The magnetization curve of a spin-(½, 2, ½, ½) Heisenberg branched chain with four sites and two pendant spins per cell

Each cell n ∈ ℤ has spins aₙ, bₙ, cₙ and dₙ of lengths ½, 2, ½ and ½ (ħ = 1), and

H = H₀ − h Sᶻ_total, with H₀ = Σₙ [2 aₙ·bₙ + aₙ·aₙ₊₁ + bₙ·cₙ + bₙ·dₙ].

Bound M, the ground state's Sᶻ per cell, for h ≥ 0.

Bounds on energies, M and h are rounded outwards (lower ones down, upper ones up). Widths come from the printed bounds.

Let e(h) be the ground-state energy per cell. At h = 1.8, the translates of

K = 1.75 a₁·b₁ + 0.25 a₂·b₂ + a₁·a₂ + b₁·c₁ + b₁·d₁ − 1.5 aᶻ₁ − 0.3 aᶻ₂ − 1.75 bᶻ₁ − 0.05 bᶻ₂ − 1.8 cᶻ₁ − 1.8 dᶻ₁

add up to H. The lowest sectors of K begin at −7.160 for total Sᶻ = 0 (68 states), −7.168005 for 1 (62), −7.158 for 2 (48) and −7.119 for 3 (32). So e(1.8) ≥ −7.169.

Below, L ≤ e comes in the same way from clusters of up to nine spins, with optimized weights. These are separate certificates, which are not printed, and L(1.8) = −7.075 improves on the bound from K. A matrix-product state with ⟨H₀⟩ ≤ ε and magnetization m (both rounded safely) gives e ≤ U = ε − hm, rounded up. Reversing all spins shows that M ≥ 0 for h > 0. A ground state at h is a trial state at h′, so (h′ − h)M ≤ U(h) − L(h′), and the best h′ on each side gives the last column. A cluster certificate proves M = 3.5 for h > 6.893.

h | ε | m | U | L | proved M
0 | −6.0799 | 0 | −6.0799 | −6.111 | within ±0.40
0.6 | −6.0069 | 0.5 | −6.3069 | −6.319 | 0.32 to 0.53
1.2 | −6.0069 | 0.5 | −6.6069 | −6.62 | 0.47 to 0.79
1.8 | −4.7495 | 1.2712 | −7.0376 | −7.075 | 0.69 to 1.52
2.4 | −4.3294 | 1.5 | −7.9294 | −7.947 | 1.42 to 1.79
3 | −2.2744 | 2.2276 | −8.9572 | −8.999 | 1.68 to 2.51
3.6 | −1.4435 | 2.5 | −10.4435 | −10.458 | 2.40 to 2.53
4.2 | −1.4435 | 2.5 | −11.9435 | −11.961 | 2.47 to 2.67
4.8 | −0.4189 | 2.7187 | −13.4686 | −13.54 | 2.51 to 2.97
5.4 | 0.7712 | 2.954 | −15.1804 | −15.246 | 2.73 to 3.15
6 | 1.562 | 3.0929 | −16.9954 | −17.068 | 2.91 to 3.27
6.6 | 2.6312 | 3.2619 | −18.8973 | −18.954 | 3.04 to 3.43
7.2 | 4.25 | 3.5 | −20.95 | −20.95 | 3.5

The trial energy −6.0069 − 0.5h exceeds L(0.6) by at most 0.0121 and L(1.2) by at most 0.0131, so 0.5 − 0.0121/(h − 0.6) ≤ M ≤ 0.5 + 0.0131/(1.2 − h) in between. For 0.75 ≤ h ≤ 1.05, this keeps M within 0.41 to 0.59, where 1/2 is 1/7 of saturation. The trial state at h = 0.6 has, averaged over n, ⟨aᶻₙ⟩ = −0.126, ⟨bᶻₙ⟩ = 0.901, ⟨cᶻₙ⟩ = −0.138, ⟨dᶻₙ⟩ = −0.138, ⟨aₙ·bₙ⟩ = −1.484, ⟨aₙ·aₙ₊₁⟩ = −0.044, ⟨bₙ·cₙ⟩ = −1.498 and ⟨bₙ·dₙ⟩ = −1.498.

The trial energy −1.4435 − 2.5h exceeds L(3) by at most 0.0555 and L(4.2) by at most 0.0175, so 2.5 − 0.0555/(h − 3) ≤ M ≤ 2.5 + 0.0175/(4.2 − h) in between. For 3.75 ≤ h ≤ 4.05, this keeps M within 2.42 to 2.62, where 5/2 is 5/7 of saturation. The trial state at h = 3.6 has, averaged over n, ⟨aᶻₙ⟩ = −0.092, ⟨bᶻₙ⟩ = 1.662, ⟨cᶻₙ⟩ = 0.465, ⟨dᶻₙ⟩ = 0.465, ⟨aₙ·bₙ⟩ = −1.228, ⟨aₙ·aₙ₊₁⟩ = −0.081, ⟨bₙ·cₙ⟩ = 0.546 and ⟨bₙ·dₙ⟩ = 0.546.

At h = 1.2, the rows 0.6 and 1.8 give (−6.319 + 6.6069)/0.6 ≤ M ≤ (−6.6069 + 7.075)/0.6. That interval depends on the cluster (a run of sites in the order a₁, b₁, c₁, d₁, a₂, …) as follows. The row a₁…b₂ beats the −7.169 of K on the same cluster, because K has simple weights in place of the optimal ones.

best of up to three clusters of each length, by the sum of both L | L(0.6) | L(1.8) | M(1.2) | width, as a part of saturation | time
a₁…a₂ | −6.361 | −7.206 | 0.40 to 1.00 | 17% | 0.07 s
a₁…b₂ | −6.342 | −7.116 | 0.44 to 0.85 | 12% | 0.2 s
a₁…c₂ | −6.34 | −7.116 | 0.44 to 0.85 | 12% | 0.4 s
a₁…d₂ | −6.339 | −7.079 | 0.44 to 0.79 | 10% | 0.1 s
first table (up to 9 spins) | −6.319 | −7.075 | 0.47 to 0.79 | 9.1% | 1 s

The rounded table can't prove an exactly flat plateau, but it limits how wide one can be. A state of magnetization M has ⟨H₀⟩ ≥ L + hM for every row of the first table. To be a ground state it must lie at or below every trial energy, which is possible only between the fields listed here for chosen values of M.

M | ⟨H₀⟩ ≥ | lowest h | highest h
1/2 | −6.019 | (−6.019 + 6.0799)/0.5 ≥ 0.12 | (−4.7495 + 6.019)/(1.2712 − 0.5) ≤ 1.65
3/2 | −4.347 | (−4.347 + 4.7495)/(1.5 − 1.2712) ≥ 1.75 | (−2.2744 + 4.347)/(2.2276 − 1.5) ≤ 2.85
5/2 | −1.458 | (−1.458 + 2.2744)/(2.5 − 2.2276) ≥ 2.99 | (−0.4189 + 1.458)/(2.7187 − 2.5) ≤ 4.76